CO₃²⁹⁺ as a triangle with a tail: a two-sided bound from Temple's inequality, with the next level bounded by Sturmians

An electron moves around these fixed nuclei, with positions (x, y, z) in bohr:
  1: charge 6 at (0.025, 0, 0)
  2: charge 8 at (−0.079, 0.06, 0)
  3: charge 8 at (−0.079, −0.06, 0)
  4: charge 8 at (0.148, 0, 0)
E is the ground-state energy. In atomic units, without the constant repulsion between the nuclei, H = −∇²/2 + V, where V is the sum over the nuclei of −(charge)/(distance from the nucleus). Write Δ for ∇².
A variational calculation with many Gaussians gives E ≈ −188.78 (computed). It guides the search, but the proof does not rely on it. The task is to bound E from both sides, without a basis set. Proved bounds are rounded outwards at each step, and the window comes from the printed bounds.

Let E₁ be the next level among states that are even in y and z, as the lowest one is. On these states (H − E)(H − E₁) ≥ 0, as no level lies between. For a trial state with mean ⟨H⟩ < E₁ and variance σ² = ⟨H²⟩ − ⟨H⟩², that gives
  ⟨H⟩ − σ²/(E₁ − ⟨H⟩) ≤ E ≤ ⟨H⟩ (Temple's inequality).
E₁ may be replaced by a proved lower bound that is still above ⟨H⟩, but not by a variational estimate, which is too high. So first bound E₁ from below.

Let T = (k² − ∇²)/2. By the Birman–Schwinger principle, H has as many levels below −k²/2 as −kT⁻¹V has eigenvalues above k. For one nucleus of charge Z, that operator's eigenvalues are Z/n, and its eigenfunctions are the Sturmians of shell n, which are hydrogen-like orbitals that all have the exponent k. Keep the shells n ≤ N on each nucleus, and raise its other eigenvalues to Z/(N + 1). In the inner product ⟨f|T|g⟩, that gives
  −kT⁻¹V ≤ C + F,
where the number C is the sum of Z/(N + 1) over the nuclei, and F is the sum of Z(1/n − 1/(N + 1)) times the projection on each shell that is kept. F has finite rank, so its eigenvalues are those of a small matrix of the Sturmians' overlaps. These are polynomials times exponentials, such as (1 + kR) exp(−kR) for two 1s Sturmians a distance R apart. If C plus F's second largest eigenvalue on these states is at most k, then E₁ ≥ −k²/2. Each step tries one more shell on each group of nuclei, up to N = 3, and keeps the best if it gains enough. Here are the smallest such k, rounded up, as shells are added, where N is listed for the groups of nuclei {1}, {2, 3} and {4}:
  N | size of the matrix | C | k | F's two largest eigenvalues | −k²/2, rounded down
  1, 1, 1 | 3 | 15.000 | 19.1 | 6.458, 4.046 | −182.41
  2, 1, 1 | 5 | 14.000 | 18.7 | 7.347, 4.682 | −174.85
  1, 2, 1 | 6 | 12.333 | 17.1 | 9.280, 4.719 | −146.21 (kept)
  1, 1, 2 | 5 | 13.667 | 18.7 | 7.176, 4.997 | −174.85
  2, 2, 1 | 8 | 11.333 | 16.8 | 10.249, 5.465 | −141.12
  1, 3, 1 | 12 | 11.000 | 16.8 | 10.642, 5.714 | −141.12
  1, 2, 2 | 8 | 11.000 | 16.7 | 10.021, 5.609 | −139.45 (kept)
  2, 2, 2 | 10 | 10.000 | 16.4 | 11.045, 6.332 | −134.48
  1, 3, 2 | 14 | 9.667 | 16.2 | 11.496, 6.520 | −131.22 (kept)
  1, 2, 3 | 12 | 10.333 | 16.5 | 10.642, 6.125 | −136.13
  2, 3, 2 | 16 | 8.667 | 16 | 12.497, 7.304 | −128.00 (kept)
  1, 3, 3 | 18 | 9.000 | 16 | 12.132, 6.999 | −128.00
One more step, not shown, raises the bound by less than 5% of its distance from the computed E, so it is not kept. At k = 16, the condition was verified in interval arithmetic, which proves E₁ ≥ −128.

Terms that are alike share a coefficient, and are written as sums:
  Σ is over all the nuclei
  Σ_K is over the pairs (1, 2) and (1, 3), 0.12 apart
  Σ_L is over the pair (1, 4), 0.12 apart
  Σ_M is over the pair (2, 3), 0.12 apart
Inside a sum, a is the electron's distance from the first nucleus and b from the second. So |∇a| = 1 and Δa = 2/a, and c = ∇a·∇b is the cosine of the angle between the directions to the two nuclei. Also r² = x² + y² + z².

Now take ψ = P, with P a combination of Slater-like functions, so that Hψ = VP − ΔP/2. The variance is the mean square of Hψ/ψ − ⟨H⟩, the deviation of the local energy. The tables of regions show where that is large, but do not steer the search. Each round scans a fixed list of functions, with exponents and constants sized from the variational calculation, skipping any that are nearly combinations of those in use. Of the candidates that do not raise ⟨H⟩ too far, it keeps the one that gives the least σ². The others shown are sampled afterwards, favouring a low σ² or ⟨H⟩ but leaving out near-ties with the one kept. These rounds are only computed, and the last state is then treated rigorously.

Using the computed E, draw an exponent at random near 0.9√(−2E), and round it. Start with equal orbitals on all the nuclei, P = Σ(exp(−19a)).
Then ⟨H⟩ ≈ −177 and σ² ≈ 16000. Temple's correction is about 16000/49 ≈ 330.

Round 1. The variance comes from these regions:
  region | probability | share of σ² | mean deviation there
  within 0.05 of nucleus 1 | 9% | 25% | 70
  within 0.05 of nucleus 2 or 3 | 14% | 38% | 80
  within 0.05 of nucleus 4 | 5% | 27% | 170
  in between | 71% | 10% | −38
  over 0.2 from every nucleus | 1% | under 0.5% | −35
Some of the candidates have these Laplacians:
  f = Σ_L(exp(−15.2a − 3.8b)), Δf = Σ_L((−30.4/a − 7.6/b + 14.44(17 + 8c)) exp(−15.2a − 3.8b)).
  f = exp(−19√(0.03 + r²)), Δf = (361r²/(0.03 + r²) + 19r²/((0.03 + r²)√(0.03 + r²)) − 57/√(0.03 + r²)) exp(−19√(0.03 + r²)).
  f = Σ_L(exp(−15a − 15b)), Δf = Σ_L((−30/a − 30/b + 450 + 450c) exp(−15a − 15b)).
  f = Σ_L((b² − a²) exp(−30b)), Δf = Σ_L((60a²/b − 180b − 900a² + 120ac + 900b²) exp(−30b)).
  f = Σ_L(exp(−19a)/(0.1 + b)), Δf = Σ_L((−38/(a(0.1 + b)) + 361/(0.1 + b) − 2/(b(0.1 + b)²) + 38c/(0.1 + b)² + 2/(0.1 + b)³) exp(−19a)).
  f = exp(−19√(0.01 + r²)), Δf = (361r²/(0.01 + r²) + 19r²/((0.01 + r²)√(0.01 + r²)) − 57/√(0.01 + r²)) exp(−19√(0.01 + r²)).
With the coefficients that minimize σ² for each of the 90 candidates, the results include:
  function | its coefficient | ⟨H⟩ | σ²
  Σ_L(exp(−15.2a − 3.8b)) | 1.6 | −176.64 | 13700
  exp(−19√(0.03 + r²)) | 43 | −186.58 | 540
  Σ_L(exp(−15a − 15b)) | −1.2 | −177.55 | 15600
  Σ_L((b² − a²) exp(−30b)) | 29 | −180.51 | 12500
  Σ_L(exp(−19a)/(0.1 + b)) | no gain (meaning under about 1%)
  exp(−19√(0.01 + r²)) | 14 | −186.01 | 851
Keep exp(−19√(0.03 + r²)). Rounded, P = Σ(exp(−19a)) + 40 exp(−19√(0.03 + r²)).
Then ⟨H⟩ ≈ −186.7 and σ² ≈ 550. Temple's correction is about 550/59 ≈ 9.3.

Round 2. The variance comes from these regions:
  region | probability | share of σ² | mean deviation there
  within 0.05 of nucleus 1 | 8% | 4% | −5
  within 0.05 of nucleus 2 or 3 | 8% | 26% | −33
  within 0.05 of nucleus 4 | 2% | 25% | 23
  in between | 79% | 44% | 3
  over 0.2 from every nucleus | 3% | 1% | 11
Some of the candidates have these Laplacians:
  f = Σ_K(ab exp(−15a − 15b)), Δf = Σ_K((2a/b + 2b/a − 30a(2 + c) − 30b(2 + c) + 2c + 450ab(1 + c)) exp(−15a − 15b)).
  f = Σ_M((a − b) exp(−19a) + (b − a) exp(−19b)), Δf = Σ_M((2/a − 2/b − 76 + 38b/a + 361a − 361b + 38c) exp(−19a) + (−2/a + 2/b − 76 + 38a/b − 361a + 361b + 38c) exp(−19b)).
  f = Σ_K(exp(−3.8a − 15.2b)), Δf = Σ_K((−7.6/a − 30.4/b + 14.44(17 + 8c)) exp(−3.8a − 15.2b)).
  f = Σ_M(exp(−9.5a − 9.5b)/(a + b)), Δf = Σ_M((−19/(a(a + b)) − 19/(b(a + b)) + 180.5(1 + c)/(a + b) − 2/(a(a + b)²) − 2/(b(a + b)²) + 38(1 + c)/(a + b)² + 4(1 + c)/(a + b)³) exp(−9.5a − 9.5b)).
  f = Σ_M(exp(−9.5a − 9.5b)), Δf = Σ_M((−19/a − 19/b + 180.5(1 + c)) exp(−9.5a − 9.5b)).
With the coefficients that minimize σ² for each of the 89 candidates, the results include:
  function | its coefficient | ⟨H⟩ | σ²
  Σ_K(ab exp(−15a − 15b)) | no gain
  Σ_M((a − b) exp(−19a) + (b − a) exp(−19b)) | no gain
  Σ_K(exp(−3.8a − 15.2b)) | 1.4 | −187.75 | 359
  Σ_M(exp(−9.5a − 9.5b)/(a + b)) | 0.12 | −187.27 | 412
  Σ_M(exp(−9.5a − 9.5b)) | 3.2 | −188.20 | 260
  exp(−19√(0.01 + r²)) | 4.0 | −186.93 | 489
Keep Σ_M(exp(−9.5a − 9.5b)). Rounded, P = Σ(exp(−19a)) + 46 exp(−19√(0.03 + r²)) + 3 Σ_M(exp(−9.5a − 9.5b)).
Then ⟨H⟩ ≈ −188.2 and σ² ≈ 260. Temple's correction is about 260/60 ≈ 4.3.

Round 3. The variance comes from these regions:
  region | probability | share of σ² | mean deviation there
  within 0.05 of nucleus 1 | 7% | 22% | −26
  within 0.05 of nucleus 2 or 3 | 11% | 15% | −8
  within 0.05 of nucleus 4 | 1% | 21% | 5
  in between | 78% | 41% | 3
  over 0.2 from every nucleus | 3% | 1% | 10
Some of the candidates have these Laplacians:
  f = Σ_M(ab exp(−15a − 15b)), Δf = Σ_M((2a/b + 2b/a − 30a(2 + c) − 30b(2 + c) + 2c + 450ab(1 + c)) exp(−15a − 15b)).
  f = Σ_L(ab exp(−9.5a − 9.5b)), Δf = Σ_L((2a/b + 2b/a − 19a(2 + c) − 19b(2 + c) + 2c + 180.5ab(1 + c)) exp(−9.5a − 9.5b)).
  f = Σ_K(exp(−9.5a − 9.5b)), Δf = Σ_K((−19/a − 19/b + 180.5(1 + c)) exp(−9.5a − 9.5b)).
  f = Σ_K(exp(−15a − 15b)), Δf = Σ_K((−30/a − 30/b + 450 + 450c) exp(−15a − 15b)).
With the coefficients that minimize σ² for each of the 88 candidates, the results include:
  function | its coefficient | ⟨H⟩ | σ²
  Σ_M(ab exp(−15a − 15b)) | 120 | −188.25 | 244
  Σ_L(ab exp(−9.5a − 9.5b)) | −36 | −188.31 | 251
  exp(−19√(0.01 + r²)) | 6.2 | −188.57 | 185
  Σ_K(exp(−9.5a − 9.5b)) | 2.0 | −188.47 | 113
  Σ_L(exp(−15.2a − 3.8b)) | 1.1 | −188.40 | 177
  Σ_K(exp(−15a − 15b)) | 1.9 | −188.43 | 144
Keep Σ_K(exp(−9.5a − 9.5b)). Rounded, P = Σ(exp(−19a)) + 50 exp(−19√(0.03 + r²)) + 4 Σ_M(exp(−9.5a − 9.5b)) + 2 Σ_K(exp(−9.5a − 9.5b)).
Then ⟨H⟩ ≈ −188.5 and σ² ≈ 110. Temple's correction is about 110/61 ≈ 1.8.

Round 4. The variance comes from these regions:
  region | probability | share of σ² | mean deviation there
  within 0.05 of nucleus 1 | 7% | 8% | −3
  within 0.05 of nucleus 2 or 3 | 12% | 12% | −6
  within 0.05 of nucleus 4 | 1% | 22% | −26
  in between | 77% | 57% | 1
  over 0.2 from every nucleus | 3% | 1% | 6
Some of the candidates have these Laplacians:
  f = y² exp(−19√(0.03 + r²))/(0.03 + r²), Δf = (2/(0.03 + r²) − 133y²/((0.03 + r²)√(0.03 + r²)) − 14y²/(0.03 + r²)² + 361r²y²/(0.03 + r²)² + 95r²y²/((0.03 + r²)²√(0.03 + r²)) + 8r²y²/(0.03 + r²)³) exp(−19√(0.03 + r²)).
  f = x² exp(−19√(0.01 + r²))/(0.01 + r²), Δf = (2/(0.01 + r²) − 133x²/((0.01 + r²)√(0.01 + r²)) − 14x²/(0.01 + r²)² + 361r²x²/(0.01 + r²)² + 95r²x²/((0.01 + r²)²√(0.01 + r²)) + 8r²x²/(0.01 + r²)³) exp(−19√(0.01 + r²)).
  f = Σ_L(exp(−9.5a − 9.5b)), Δf = Σ_L((−19/a − 19/b + 180.5(1 + c)) exp(−9.5a − 9.5b)).
With the coefficients that minimize σ² for each of the 87 candidates, the results include:
  function | its coefficient | ⟨H⟩ | σ²
  y² exp(−19√(0.03 + r²))/(0.03 + r²) | −5.0 | −188.49 | 112
  x² exp(−19√(0.01 + r²))/(0.01 + r²) | 5.4 | −188.65 | 72.2
  Σ_L(exp(−9.5a − 9.5b)) | 2.4 | −188.65 | 64.2
  Σ_K(ab exp(−15a − 15b)) | 88 | −188.51 | 106
Keep Σ_L(exp(−9.5a − 9.5b)). Rounded, P = Σ(exp(−19a)) + 56 exp(−19√(0.03 + r²)) + 6 Σ_M(exp(−9.5a − 9.5b)) + 2.6 Σ_K(exp(−9.5a − 9.5b)) + 2 Σ_L(exp(−9.5a − 9.5b)).
Then ⟨H⟩ ≈ −188.6 and σ² ≈ 66. Temple's correction is about 66/61 ≈ 1.1.

Round 5. The variance comes from these regions:
  region | probability | share of σ² | mean deviation there
  within 0.05 of nucleus 1 | 8% | 8% | 1
  within 0.05 of nucleus 2 or 3 | 12% | 31% | −5
  within 0.05 of nucleus 4 | 1% | 12% | −9
  in between | 77% | 48% | 1
  over 0.2 from every nucleus | 2% | 1% | 4
Some of the candidates have these Laplacians:
  f = Σ_M((a − b)² exp(−9.5a − 9.5b)), Δf = Σ_M((4(a − b)/a − 19(a − b)²/a − 4(a − b)/b − 19(a − b)²/b + 4(1 − c) + 180.5(1 + c)(a − b)²) exp(−9.5a − 9.5b)).
  f = Σ_K((a + b)² exp(−9.5a − 9.5b)), Δf = Σ_K((4(a + b)/a − 19(a + b)²/a + 4(a + b)/b − 19(a + b)²/b + 4(1 + c) − 76(1 + c)(a + b) + 180.5(1 + c)(a + b)²) exp(−9.5a − 9.5b)).
  f = Σ_L(exp(−30a − 30b)), Δf = Σ_L((−60/a − 60/b + 1800(1 + c)) exp(−30a − 30b)).
  f = Σ_M(b exp(−19a) + a exp(−19b)), Δf = Σ_M((2/b − 38b/a + 361b − 38c) exp(−19a) + (2/a − 38a/b + 361a − 38c) exp(−19b)).
  f = Σ_L((a − b)² exp(−9.5a − 9.5b)), Δf = Σ_L((4(a − b)/a − 19(a − b)²/a − 4(a − b)/b − 19(a − b)²/b + 4(1 − c) + 180.5(1 + c)(a − b)²) exp(−9.5a − 9.5b)).
With the coefficients that minimize σ² for each of the 86 candidates, the results include:
  function | its coefficient | ⟨H⟩ | σ²
  Σ_M((a − b)² exp(−9.5a − 9.5b)) | 83 | −188.66 | 41.8
  Σ_K((a + b)² exp(−9.5a − 9.5b)) | no gain
  Σ_L(exp(−30a − 30b)) | −3.8 | −188.65 | 58.0
  Σ_M(b exp(−19a) + a exp(−19b)) | 7.6 | −188.72 | 26.4
  Σ_L((a − b)² exp(−9.5a − 9.5b)) | −44 | −188.66 | 44.7
Keep Σ_M(b exp(−19a) + a exp(−19b)). Rounded, P = Σ(exp(−19a)) + 90 exp(−19√(0.03 + r²)) + 12 Σ_M(exp(−9.5a − 9.5b)) + 6 Σ_K(exp(−9.5a − 9.5b)) + 6.5 Σ_L(exp(−9.5a − 9.5b)) + 8 Σ_M(b exp(−19a) + a exp(−19b)).
Then ⟨H⟩ ≈ −188.72 and σ² ≈ 27. Temple's correction is about 27/61 ≈ 0.44.
One more round still finds a gain, but only five rounds were planned, so stop here.

For the last state kept, integration with interval arithmetic on boxes, with separate bounds at the nuclei and far away, gives −188.751 ≤ ⟨H⟩ ≤ −188.681 and σ² ≤ 27.1. Temple's correction is at most 27.1/60.6 ≤ 0.448, which proves −189.199 ≤ E ≤ −188.681, a window of 0.52.